A one-dimensional complex A₂B with contact forces

The real line holds two bosons A of mass 1 and charge −1 and one particle B of mass 1 and charge 6. H = Σpᵢ²/2mᵢ + Σgᵢⱼδ(xᵢ − xⱼ) over three pairs (ħ = 1), with the charges' products g(AA) = 1 and g(AB) = −6. Is A₂B stable, and where is the bottom E of its spectrum?

Decimal bounds, including those on the margin of stability, are rounded outwards (lower ones down, upper ones up). Percentages come from the printed bounds.

A pair of reduced mass μ has the cusp exp(−κ|x|), with κ = −μg: κ(AA) = −1 × 1/2 = −1/2 and κ(AB) = 6 × 1/2 = 3. So AB is bound at −½ × 3 × 6 = −9.

Hall–Post: the internal kinetic energy is the sum of the pairs' relative ones with weights (mᵢ + mⱼ)/3, and each weight divides that pair's energy. Dropping the AA repulsion leaves E ≥ −2 × 9/(2/3) = −27.

Barta: E is at least the least Hψ/ψ of any positive ψ. The product ψ of the three cusps cancels every δ, and decays in each gap at the rate a = Σκ of the pairs spanning it. With vᵢ = −∂ᵢ ln ψ/mᵢ, the two orderings up to reflection have
ordering | a | v | Hψ/ψ = −Σ½mv² | probability
AAB | 5/2, 6 | −5/2, −7/2, 6 | −25/8 − 49/8 − 18 = −109/4 | 5/11
ABA | 5/2, 5/2 | −5/2, 0, 5/2 | −25/8 − 25/8 = −25/4 | 6/11
The least value, in AAB, proves E ≥ −109/4 = −27.2500. The probabilities go as 1/Πa, halved for ABA with no separate mirror image, and averaging gives E ≤ −695/44 ≤ −15.7954.

The v need not be a gradient. Squaring ∂ᵢ + mᵢvᵢ proves E ≥ −max Σ½mv² whenever the separation speeds of two neighbours, before and after their exchange, add up to at least −2g: −2 for AA and 12 for AB. The optimum rounds to this, with v reversed and negated in mirror images.
ordering | v | Σ½mv²
AAB | −1.92, −2.92, 4.85 | 17.86765
ABA | −4.23, 0, 4.23 | 17.8929
In AAB, for instance, AA has 2 × (−1) = −2 and AB has 7.77 + 4.23 = 12 with ABA. Hence E ≥ −17.8929.

For an upper bound, let the rate in a gap depend freely on the two groups that it separates: a = 3.2 for A–AB and 5.5 for B–A₂.
ordering | probability | v | Σ½mv² | contacts Σga
AAB | 0.5378 | −3.2, −2.3, 5.5 | 22.89 | 3.2 − 33 = −29.8
ABA | 0.4622 | −3.2, 0, 3.2 | 10.24 | −19.2 − 19.2 = −38.4
The unrounded entries give E ≤ −16.7314, and sums of 3, 8 and 24 such functions, with identical particles told apart and then symmetrized, give −17.0052, −17.0729 and −17.0833 (0.64 s).

Against E ≤ −17.0833, relative gaps are 58% for Hall–Post, 60% for Barta and 4.6% for the unrounded v, whose bound is −17.8769 (5 ms). Dropping the AA repulsion lowers that to −19.293. Uncertified, the optimum's multipliers (and the trial state) give probability 0.636 (0.568) to AAB and 0.364 (0.432) to ABA, while ⟨δ⟩ is 1.22 (1.57) for AA and 3.08 (2.98) for AB.

Thresholds are −9 for A + AB and 0 for B + A₂. So A₂B is stable, by at least 8.0833 and at most 8.8769, against A + AB.